The quadrupole moment Θ_xx of F₂AlH from density matrices under an energy cap

F₂AlH is planar (yz), with Al–H in that order along the twofold axis z. It has Al–F = 1.66 Å, Al–H = 1.56 Å and ∠FAlH = 121°. Ĥ is the Coulomb Hamiltonian of 8 electrons (24 more are frozen) in 8 orbitals: 2b₁² 1a₂² 5b₂² 8a₁² of Hartree–Fock (RHF) in cc-pVDZ, and the 4 virtual combinations closest to the STO-3G space. Its rounded integrals define a finite-basis problem, not the continuum one. Energies are in mEh, with totals counted from E(RHF) = −441.521 Eh. The Fock levels are 2b₁ −638 (93% on F), 1a₂ −624 (100% on F), 5b₂ −618 (100% on F), 8a₁ −506 (59% on H), 3b₁ 201 (92% on Al), 9a₁ 274 (66% on Al), 6b₂ 484 (83% on Al) and 10a₁ 542 (71% on Al). Percentages are uncertified weights of orbitals on sets of like atoms and, below, of vectors in excitations i → a of the RHF determinant (only the largest are listed).

ψ is the lowest of 468 ¹A₁ states (in C₂v), and A is the quadrupole moment Θ_xx, ½Σq(3x² − r²) over all charges q, about the centre of nuclear charge (in ea₀²). Operators are projected on these states. Enclose ⟨A⟩ in ψ by semidefinite programs over the 319 elements of the one- and two-electron density matrices, given the electron number N, the spin S and an upper bound U on the energy. Bounds are rounded outwards. Widths are taken from the printed bounds; other table entries, intermediate steps and diagnostics use unrounded values.

The one-electron matrix of A has the rounded eigenvalues −2.16, 0.19, 1.55, 1.76, 3.11, 3.28, 4.26, 7.64, and the nuclei and frozen electrons add −24.14. Filling the unrounded ones from either end with 4 pairs gives A₋ = −21.5 ≤ A ≤ A₊ = 12.5. Shell by shell, RHF gives −24.135 (nuclei and frozen electrons) + 2×2.828 (2b₁) + 2×3.111 (1a₂) + 2×4.262 (5b₂) + 2×5.197 (8a₁) ≈ 6.66. Every state has ⟨O†O⟩ ≥ 0 for O ~ aa (D), a†a† (Q) and a†a (G), and ⟨O†O + OO†⟩ ≥ 0 for aaa (T1) and a†aa (T2). For O ~ a†a that keep its spin and spatial symmetry, the eigenstate ψ also obeys 5 Brillouin equations ⟨[Ĥ, O]⟩ = 0 (B) and, being the lowest, stability, ⟨[O†, [Ĥ, O]]⟩ ≥ 0 (St). So ⟨A⟩ lies between the extremes of A over all density matrices that pass these tests and have ⟨Ĥ⟩ ≤ U; no gap is needed. With U = −15.28, from full CI, verified dual solutions give these intervals, whose widths are in units of 0.182, the distance from RHF's 6.659 to the uncertified true 6.477:
conditions | largest block | seconds | energy ≥ | ⟨A⟩ | width
D and occupations ≤ 2 | 13 | 0.49 | −4300 | [−15.7, 12.5] | 150
DQ | 13 | 0.56 | −44 | [3.3, 7.9] | 25
DQG | 18 | 1.2 | −16.8 | [6.00, 6.89] | 4.9
DQG + B | 18 | 1.2 | −16.8 | [6.32, 6.55] | 1.3
DQG + T1 + T2 | 132 | 30 | −15.326 | [6.40, 6.56] | 0.88
DQG + T1 + T2 + B | 132 | 29 | −15.326 | [6.458, 6.494] | 0.20

B removes 74% of the DQG width. It cannot raise the energy bound, since the relaxed set is closed under orbital rotations. T1 and T2 take the distance from that bound to U from 1.52 to 0.046, for which a square-root law predicts a width of 0.89×√(0.046/1.52) ≈ 0.15; it is 0.16. Keeping occupations between 0 and 2, DQG + B gives [6.16, 6.57] without D, [6.18, 6.56] without Q and [4.2, 6.7] without G.

On states of this N and S, with the squares O†O sorted by O's spin, the DQG certificates read, with rounded multipliers, A − 6.00 ⪰ 0.149(U − Ĥ) + squares, whose mean in ψ includes 41% from singlet G, 29% from triplet G and 19% from singlet D; and 6.89 − A ⪰ 0.142(U − Ĥ) + squares, whose mean in ψ includes 38% from singlet G, 34% from triplet G and 18% from singlet D. DQG's extreme one-electron density matrices (uncertified) differ most in:
element | of A | at the minimum | in ψ | at the maximum
8a₁–9a₁ | 2.06 | −0.065 | −0.018 | 0.026
2b₁–3b₁ | 1.5 | −0.068 | −0.022 | 0.010
8a₁–10a₁ | 2.08 | −0.023 | 0.004 | 0.033
8a₁ | 5.2 | 1.976 | 1.980 | 1.981
The minimum has |⟨[Ĥ, O]⟩| = 56 for the rotation of 8a₁ into 9a₁, and a violated doublet T2 condition, led by a†(3b₁) a(9a₁) a(8a₁). The maximum has |⟨[Ĥ, O]⟩| = 57 for the rotation of 8a₁ into 10a₁, and a violated doublet T2 condition, led by a†(8a₁) a(8a₁) a(9a₁).

Looser caps give these intervals, beside the extremes over genuine states under the same cap:
cap U | all ¹A₁ states (uncertified) | DQG | DQG + B | DQG + B + St
none | – | [−21.5, 12.5] | [−17.2, 8.7] | [−12.7, 6.9]
0 (RHF) | [5.0, 7.8] | [4.9, 7.9] | [5.95, 6.72] | [5.95, 6.68]
−15.0 (CISD) | [6.28, 6.67] | [5.96, 6.93] | [6.31, 6.56] | [6.31, 6.56]
−15.28 (full CI) | [6.444, 6.510] | [6.00, 6.89] | [6.32, 6.55] | [6.32, 6.55]

Under the RHF and CISD caps, DQG + B gives a narrower interval than perfect knowledge of which density matrices belong to states would. With no cap, B and St leave 58% of DQG's interval, and B alone 76%. The RHF value, 6.6595, is first excluded by DQG + B, and DQG + T1 + T2 + B proves that correlation in this space lowers ⟨A⟩ by 0.165 to 0.202 ea₀². ⟨A⟩ is positive, as DQ is the first to prove.